Slowest relaxation of a stirred mixture of 4 species

N particles react by
2A ⇌ 2D, k = 2 forward, 2 back
A + B ⇌ B + C, k = 1 forward, 1 back
A + B ⇌ 2C, k = 1 forward, 3 back
A + B ⇌ C + D, k = 1 forward, 3 back
A + D ⇌ C + D, k = 2 forward, 2 back
2B ⇌ B + D, k = 1 forward, 3 back
2B ⇌ 2C, k = 1 forward, 9 back
at rates k·nn′/N, or k·n(n − 1)/N for like reactants. Bound the master equation's least nonzero decay rate Δ, over all compositions, as N → ∞.

All bounds are rounded outwards (lower ones down, upper ones up). The percentage width comes from the printed bounds.

Write dp/dt = −Hp/N. Detailed balance holds at A:B:C:D = 1:3:1:1, so H is similar to a sum of positive terms hᵢⱼ, one for each pair of particles. Two particles: H = [[4,−4], [−4,4]] on AA,DD; H = [[3,0,0,−1,0,−6,−3], [0,2,0,0,0,0,−2], [0,0,4,0,−3,−18,0], [−1,0,0,1,0,0,0], [0,0,−2,0,3,0,0], [−1,0,−2,0,0,24,0], [−1,−2,0,0,0,0,5]] on AB,AD,BB,BC,BD,CC,CD; and H = 0 on any other pair. So a pair term has norm at most 25.926.

Upper bounds. The fractions obey a′ = −4a² − 3ab − 2ad + bc + 3c² + 5cd + 4d², b′ = −2ab − 3b² + 3bd + 21c² + 3cd, c′ = 4ab + 2ad + 2b² − bc − 24c² − 5cd, d′ = 4a² + ab + b² − 3bd − 3cd − 4d². Near an equilibrium, linear observables are eigenfunctions up to an error of order 1/√N, so each nonzero eigenvalue x of the linearized dynamics is at least Δ. Its matrix is minus the Jacobian. For example, by composition A:B:C:D,
1:3:1:1 has [[19,2,−14,−11], [6,17,−45,−12], [−14,−15,56,3], [−11,−4,3,20]]/6, x(36x³ − 672x² + 3118x − 3779) = 0, so Δ ≤ 1.937.

Lower bounds. H² sums products of pair terms that coincide (≥ 0), share one particle (T) or are disjoint (R ≥ 0). If T + tR ≥ κH for n particles and some fixed t, averaging over the n-subsets of N particles gives T + tR(n − 3)/(N − 3) ≥ κH(N − 2)/(n − 2). For large N the left side is at most H², so Δ ≥ κ/(n − 2).

Lower bounds on Δ as n grows. Knabe's version uses only the n-particle gap ε and the pair term's norm, and the other columns are κ/(n − 2):
n | largest matrix | gap ε of H ≥ | Knabe (ε − 25.926)/(n − 2) | t = 0 | t = 1 | t = 100 | seconds
3 | 20 | 1.046 | none | fails (≈ −5.9) | fails (≈ −5.9) | fails (≈ −5.9) | 0.02
4 | 35 | 2.574 | none | fails (≈ −2.7) | fails (≈ −1.7) | 1.15 | 0.03
5 | 56 | 4.612 | none | fails (≈ −1.2) | fails (≈ −0.33) | 1.865 | 0.03
7 | 120 | 9.068 | none | fails (≈ −0.29) | 0.662 | 1.907 | 0.06
10 | 286 | 15.51 | none | 0.146 | 1.22 | 1.921 | 0.3

So 1.921 ≤ Δ ≤ 1.937, a width of 0.83% of the upper bound. A worst state (uncertified) at n = 10, t = 100 has mean composition 20:48:15:17%, against 17:50:17:17% (100% in all before rounding) for the best equilibrium above.